A massless particle in a linear potential with an exponential centre: local-energy bounds for a nonlocal operator

In the continuum in three dimensions (ħ = c = 1), H = |p| + V(r), where |p| = √(−∇²) and V = r + 8e^(−r). Bound the lowest level E for ℓ = 0, ℓ = 1 and ℓ = 3. Gaps are relative to the kinetic energy.

Bounds are rounded outwards (lower ones down, upper ones up). Gaps come from the printed numbers.

Dividing out r^ℓ turns each sector into the radial problem in D = 3 + 2ℓ dimensions. The kernel of |p| is negative off the diagonal, so Barta's inequality survives: E ≥ inf L, with L = V + (|p|ψ)/ψ, for any positive ψ. Take ψ = z^h Q(z), with z = a²/(a² + r²), h = (D + 1)/2 and a polynomial Q. Since z^h is the Poisson kernel, |p| acts on it by a derivative in a, and further derivatives give |p|z^(h+j) = z^h Tⱼ(z)/a, with T₀ = 2hz − 1 and Tⱼ₊₁ = Tⱼ + [Tⱼ/2 − (1 − z)(hTⱼ + zTⱼ′)]/(h + j). For each number of terms, a is chosen anew and linear programs choose Q, which is rounded to integers, and interval arithmetic proves each infimum. The tables show L at a few radii, the Ritz upper bound from the same functions, and the gap between the two bounds.

For ℓ = 0, D = 3, and the recursion starts with T₀ = −1 + 4z, T₁ = −1/4 − 2z + 6z², T₂ = −1/8 − z/2 − 3z² + 8z³ and T₃ = −5/64 − z/4 − 3z²/4 − 4z³ + 10z⁴.
- a = 3 and Q = 1 give L = V + (−1 + 4z)/3 ≥ 3.6, tightest at r ≈ 2.4. This ψ has ⟨|p|⟩ = 1/2 and ⟨V⟩ ≈ 3.78211.
- a = 2.5 and Q = 10 − 9z give L = V + (−31 + 232z − 216z²)/(10Q) ≥ 3.71, tightest at r ≈ 2.3.
- a = 3 and Q = 1 + 9381z − 8983z² give L = V + (−9787 − 114132z + 665880z² − 574912z³)/(24Q) ≥ 3.78, tightest at r ≈ 0.25 and 2.4.
- a = 4 and Q = 7 − 48z + 108z² − 66z³ give L = V + (−107 + 2768z − 18000z² + 36096z³ − 21120z⁴)/(128Q) ≥ 3.879, tightest at r ≈ 2.5.
- a = 3 and Q = 148 − 1593z + 6511z² − 10794z³ + 7869z⁴ − 2132z⁵ give L ≥ 3.937, tightest at r ≈ 1.4 and 2.4.
terms | L(0.5) | L(1.5) | L(3) | L(6) | L(15) | lower | upper | gap | lower bound's time
1 | 6.316 | 4.018 | 3.732 | 5.953 | 14.72 | 3.6 | 4.2822 | 111% | 5 ms
2 | 4.786 | 3.959 | 3.839 | 6.004 | 14.74 | 3.71 | 4.2420 | 86% | 0.1 s
3 | 4.017 | 4.014 | 3.871 | 5.729 | 13.419 | 3.78 | 3.9776 | 32% | 0.1 s
4 | 4.124 | 4.033 | 3.910 | 4.594 | 15.01 | 3.879 | 3.9618 | 13% | 0.2 s
6 | 3.975 | 3.938 | 3.945 | 4.992 | 14.97 | 3.937 | 3.9495 | 2.0% | 0.8 s
With up to eight terms Ritz reaches 3.9483, which leaves a gap of 1.8% of the kinetic energy, itself about 0.617.

For ℓ = 1, D = 5, and the recursion starts with T₀ = −1 + 6z, T₁ = −1/6 − 2z + 8z², T₂ = −1/16 − 3z/8 − 3z² + 10z³ and T₃ = −1/32 − 3z/20 − 3z²/5 − 4z³ + 12z⁴.
- a = 3 and Q = 1 give L = V + (−1 + 6z)/3 ≥ 4, tightest at r ≈ 2.6. This ψ has ⟨|p|⟩ = 5/6 and ⟨V⟩ ≈ 3.6132.
- a = 2.5 and Q = 9 − 8z give L = V + (−46 + 420z − 384z²)/(15Q) ≥ 4.06, tightest at r ≈ 2.6.
- a = 2 and Q = 11 − 24z + 14z² give L = V + (−63 + 870z − 1872z² + 1120z³)/(16Q) ≥ 4.11, tightest at r ≈ 2.6.
- a = 4 and Q = 15 − 98z + 209z² − 124z³ give L = V + (−1885 + 54294z − 320784z² + 620640z³ − 357120z⁴)/(960Q) ≥ 4.209, tightest at r ≈ 2.6.
- a = 3 and Q = 132 − 1518z + 6547z² − 11417z³ + 8776z⁴ − 2512z⁵ give L ≥ 4.2489, tightest at r ≈ 1.6 and 2.8.
terms | L(0.5) | L(1.5) | L(3) | L(6) | L(15) | lower | upper | gap | lower bound's time
1 | 6.965 | 4.552 | 4.065 | 6.086 | 14.74 | 4 | 4.4466 | 48% | 6 ms
2 | 5.496 | 4.466 | 4.116 | 6.086 | 14.73 | 4.06 | 4.4068 | 38% | 0.1 s
3 | 7.761 | 4.223 | 4.158 | 6.066 | 14.71 | 4.11 | 4.3405 | 25% | 0.2 s
4 | 4.361 | 4.366 | 4.222 | 5.336 | 15.05 | 4.209 | 4.2643 | 6.0% | 0.3 s
6 | 4.3069 | 4.2510 | 4.2498 | 5.0375 | 15.00 | 4.2489 | 4.25559 | 0.73% | 0.7 s
With up to eight terms Ritz reaches 4.25488, which leaves a gap of 0.65% of the kinetic energy, itself about 0.921.

For ℓ = 3, D = 9, and the recursion starts with T₀ = −1 + 10z, T₁ = −1/10 − 2z + 12z², T₂ = −1/40 − z/4 − 3z² + 14z³ and T₃ = −1/112 − z/14 − 3z²/7 − 4z³ + 16z⁴.
- a = 3 and Q = 1 give L = V + (−1 + 10z)/3 ≥ 4.72, tightest at r ≈ 2.9. This ψ has ⟨|p|⟩ = 3/2 and ⟨V⟩ ≈ 3.5097.
- a = 3 and Q = 10 − 9z give L = V + (−91 + 1180z − 1080z²)/(30Q) ≥ 4.77, tightest at r ≈ 2.7.
- a = 5 and Q = 4 − 17z + 19z² give L = V + (−111 + 2770z − 10440z² + 10640z³)/(200Q) ≥ 4.836, tightest at r ≈ 2.8.
- a = 4 and Q = 16 − 112z + 251z² − 152z³ give L = V + (−2721 + 92990z − 568920z² + 1154160z³ − 680960z⁴)/(1120Q) ≥ 4.878, tightest at r ≈ 3.0.
terms | L(0.6) | L(1.5) | L(3) | L(8) | L(15) | lower | upper | gap | lower bound's time
1 | 7.86 | 5.62 | 4.73 | 8.08 | 14.79 | 4.72 | 5.010 | 19% | 4 ms
2 | 6.11 | 5.21 | 4.79 | 8.15 | 14.84 | 4.77 | 5.008 | 16% | 90 ms
3 | 7.328 | 5.400 | 4.840 | 8.549 | 15.15 | 4.836 | 4.9329 | 6.5% | 0.2 s
4 | 5.139 | 5.109 | 4.878 | 8.468 | 15.12 | 4.878 | 4.9169 | 2.6% | 0.2 s
With up to eight terms Ritz reaches 4.9136, which leaves a gap of 2.4% of the kinetic energy, itself about 1.49.

The step from ℓ = 0 to ℓ = 1 is between 0.300 and 0.318.